LiHe⁴⁺ at a bond length of 1.5 in a trap: a short moment bootstrap, with its complete proof

An electron moves around two fixed nuclei on the z axis: A, of charge 3, at z = −0.75, and B, of charge 2, at z = 0.75. Its distances are a from A, b from B and r from the origin. A harmonic trap of frequency 3 is centred on the origin. E is the ground-state energy. In atomic units, without the constant Coulomb energy between A and B,
  H = −∇²/2 + V, with V = −3/a − 2/b + 9r²/2.
A large variational calculation gives a computed E, which guides the searches but is not used in the proofs. The task is to bound E from both sides without a basis set, by a proof that can be checked by hand.

Use the prolate spheroidal coordinates λ = 2(a + b)/3 and μ = 2(a − b)/3, and let p = λ² − μ², so that λ ≥ 1, −1 ≤ μ ≤ 1 and V = 81(−1 + λ² + μ²)/32 − 20λ/(3p) + 4μ/(3p). The lowest state is unique and has no nodes, so it is a function of λ and μ. With Δ = ∇²,
  |∇λ|² = 16(λ² − 1)/(9p), |∇μ|² = 16(1 − μ²)/(9p), ∇λ·∇μ = 0, Δλ = 32λ/(9p), Δμ = −32μ/(9p).

Let ψ be the lowest state, ⟨X⟩ the mean of X with weight |ψ|², and g = ∇ ln ψ. For any function f, ⟨f(H − E)⟩ = 0, which after integrating by parts reads
  ⟨f|g|²/2 + f(V − E) − Δf/4⟩ = 0.
For any vector field Y, integrating by parts gives
  ⟨Y·g + div Y/2⟩ = 0,
where div(h∇v) = ∇h·∇v + hΔv. Here Y and ∇f must stay bounded near the charges, have no jumps, and grow at most like a power, so that no boundary term is left. The bootstrap keeps a few of these identities, forgets that they come from a wave function, and allows any probability distribution of the configuration and of g that satisfies them. The bound is the lowest energy of any allowed distribution. An identity that this distribution already satisfies can't improve it alone. One that it violates may not either, if other distributions tie with it. To prove a bound, add the identities with multipliers, so that f and Y become sums. Completing the square in g gives
  ⟨f(V − E) − Δf/4 + div Y/2 − |Y|²/(2f)⟩ ≤ 0, provided that f ≥ 0.
So if the function in these brackets is nowhere negative with E₀ in place of E, then (E − E₀)⟨f⟩ ≥ 0, and E ≥ E₀. “Proved” means that this was verified rigorously for all configurations by Bernstein subdivision. Proved bounds are rounded outwards. Limits are for ε → 0⁺, and a vanishing probability can still add to a mean that is large there. The distributions are rounded, so they meet even the kept identities only to within about 3% of their terms.

Each round scans a list of 18 simple identities for single additions, taking each f with its matching Y. It also looks for groups, by adding all the identities up to some degree and, if they gain, dropping the least useful in turn. It sets aside additions that gain too little, are numerically doubtful, or would bring more than 6 new identities or 9 in all. Of the rest it keeps the one with the largest estimate of ln(old gap/new gap)/(n + 1), even if another has a better bound. Here n is the number of identities added, and the gap is to the computed E. Any other additions shown are picked afterwards, and only if their bounds are worse and don't nearly tie. The tests on the distributions also come afterwards, and play no part in the choice.

Start with (1) and (2):
  (1) f = 1: ⟨|g|²⟩/2 + 81⟨−1 + λ² + μ²⟩/32 − 20⟨λ/p⟩/3 + 4⟨μ/p⟩/3 − E = 0.
  (2) Y = ∇λ: ⟨∇λ·g⟩ + 16⟨λ/p⟩/9 = 0.
With f = 1 and Y = 4.6∇λ, E ≥ −14.3 is proved.
The allowed distribution with the lowest energy is about this one (computed), which no wave function has:
  probability 1 at λ = 1.115, μ = −1 (on the axis, 0.086 from A), with g = −4.6∇λ

Round 1. Some of the candidate identities, tested on this distribution with E = −14.3:
  (3) Y = μ∇μ: ⟨μ∇μ·g⟩ + 8⟨1/p⟩/9 − 8⟨μ²/p⟩/3 = 0.
    Here the left side is 0 + 3.7 − 11.0 ≈ −7.3.
  (4) f = λ: ⟨λ|g|²⟩/2 − 8⟨λ/p⟩/9 − 20⟨λ²/p⟩/3 + 81⟨λ(−1 + λ² + μ²)⟩/32 + 4⟨λμ/p⟩/3 − E⟨λ⟩ = 0.
    Here the left side is 21.0 − 4.1 − 34.1 + 3.5 − 6.1 + 15.9 ≈ −3.9.
  (5) Y = λ∇λ: ⟨λ∇λ·g⟩ + 8⟨λ²/p⟩/3 − 8⟨1/p⟩/9 = 0.
    Here the left side is −9.1 + 13.6 − 3.7 ≈ 0.8.
  (6) Y = ∇μ: ⟨∇μ·g⟩ − 16⟨μ/p⟩/9 = 0.
    Here the left side is 0 + 7.31 ≈ 7.31.
Adding identities to those kept so far would give (computed):
  (3): E ≥ −4.0
  (4) and (5): E ≥ −13.6
  (6): E ≥ −9.2
Keep (3). With f = 1 and Y = 3∇λ − 1.8μ∇μ, E ≥ −4 is proved.
The allowed distribution with the lowest energy is about this one (computed), which no wave function has:
  probability 1 at λ = 1.181, μ = −0.78 (0.30 from A), with g = −3∇λ − 1.4∇μ

Round 2. Some of the candidate identities, tested on this distribution with E = −4:
  (6) as above.
    Here the left side is −1.24 + 1.76 ≈ 0.52.
  (5) as above.
    Here the left side is −3.16 + 4.73 − 1.13 ≈ 0.44.
  (7) Y = μ∇λ: ⟨μ∇λ·g⟩ + 16⟨λμ/p⟩/9 = 0.
    Here the left side is 2.09 − 2.08 ≈ 0.01.
Adding identities to those kept so far would give (computed):
  (6): E ≥ −3.67
  (5): E ≥ −3.45
  (7): no gain (meaning under about 1% of what is left to gain)
  (5) and (6): E ≥ −3.18
Keep (5) and (6). The optimum is near f = 1 and Y = (1.54 + 1.29λ)∇λ + (0.75 − 0.923μ)∇μ.
The search goes on, and adds identities in one more round. A short proof is then sought for each round in turn, from the last back, and this is the latest round that gives one. The best bound proved along the way, by Bernstein subdivision, is E ≥ −3.144, with f = 1 − 0.09μ² and Y = (1.603 + 1.21λ − 0.25μ²)∇λ + (0.68 − 0.942μ)∇μ.

For a short proof, settle for E₀ = −3.2. Try larger and larger scales for the multipliers, rounding them to whole numbers one at a time and optimizing the rest again. The shortest proof found has f = 40 and Y = (61 + 52λ)∇λ + (30 − 37μ)∇μ. Then
  Δf = 0
  div Y = −16(89 − 122λ + 60μ − 156λ² − 111μ²)/(9p)
  |Y|² = 16(61 + 52λ)²(λ² − 1)/(9p) + 16(1 − μ²)(30 − 37μ)²/(9p)
  U = f(V − E₀) − Δf/4 + div Y/2 = (9p(107 + 405λ² + 405μ²) − 32(89 + 178λ − 156λ² − 111μ²))/(36p)
No term of f is negative, so it remains to show that 2fU ≥ |Y|². Multiply by D = 18(λ² − μ²), which is positive:
  2DU = −2848 − 5696λ + 5955λ² + 2589μ² + 3645λ⁴ − 3645μ⁴
  D|Y|² = −90272 − 203008λ − 71040μ + 32544λ² + 15008μ² + 203008λ³ + 71040μ³ + 86528λ⁴ − 43808μ⁴
  N = D(2fU − |Y|²) = −23648 − 24832λ + 71040μ + 205656λ² + 88552μ² − 203008λ³ − 71040μ³ + 59272λ⁴ − 101992μ⁴
Put λ = 1 + w and μ = 2v − 1, with 0 ≤ v ≤ 1 and w ≥ 0. Then
  N = 177568v + 14544w − 1241120v² − 47736w² + 2695424v³ + 34080w³ − 1631872v⁴ + 59272w⁴
    = 177400v(1 − 3v)²(1 − v) + 8w(1 − 2w)²(1634 + 569w) + 34592v³(1 − v) + 8v(1 − v²)(21 + 85v) + 1472w + 41064w⁴
In the final forms, every term is a product of squares and of factors that are nonnegative in the allowed ranges, so N ≥ 0 everywhere, and E ≥ −3.2.

For an upper bound, try ψ = P exp(−S), with S = αλ and P a polynomial. With the parameters optimized (computed), a constant polynomial gives −2.340. Add up to three more terms, one at a time, for as long as each closes at least 5% of the gap to the computed E and leaves the working short.
For the first of them, 11 candidates are tried. The best, and a few of those that do clearly worse, would give:
  λμ: −2.673
  λ³: −2.375
  μ: −2.715
Keep μ.
The other 10 are tried for the next term, and are listed in the same way:
  μ²: −2.909
  (1 − μ²)(λ² − 1): −2.740
  λ²μ²: −2.857
Keep μ².
The other nine are tried for the next term, and are listed in the same way:
  (1 − μ²)(λ² − 1): −2.910
  λμ: −2.909
  μ³: −2.940
Keep μ³.

Take S = 13λ/4 and P = 2 − 2μ + 2μ² − μ³. By the variational principle E ≤ ⟨WP² + |∇P|²/2⟩/⟨P²⟩, where ⟨X⟩ is now the mean of X with weight exp(−2S). Here
  W = V + ΔS/2 − |∇S|²/2 = 169/(18p) − 81/32 − 8λ/(9p) + 4μ/(3p) − 169λ²/(18p) + 81λ²/32 + 81μ²/32
  P² = 4 − 8μ + 12μ² − 12μ³ + 8μ⁴ − 4μ⁵ + μ⁶
  |∇P|²/2 = 8(4 − 16μ + 24μ² − 8μ³ − 19μ⁴ + 24μ⁵ − 9μ⁶)/(9p)
The volume element is proportional to λ² − μ², with μ from −1 to 1 and λ from 1 to ∞. Every integrand is then a polynomial times exp(−kλ), and the integrals Aₙ of λⁿ exp(−kλ) obey Aₙ = A₀ + nAₙ₋₁/k.
With the exact means, ⟨P²⟩ ≈ 8.0401 and ⟨WP² + |∇P|²/2⟩ ≈ −23.636, which proves E ≤ −2.939.

Together, −3.2 ≤ E ≤ −2.939, a window of 0.261.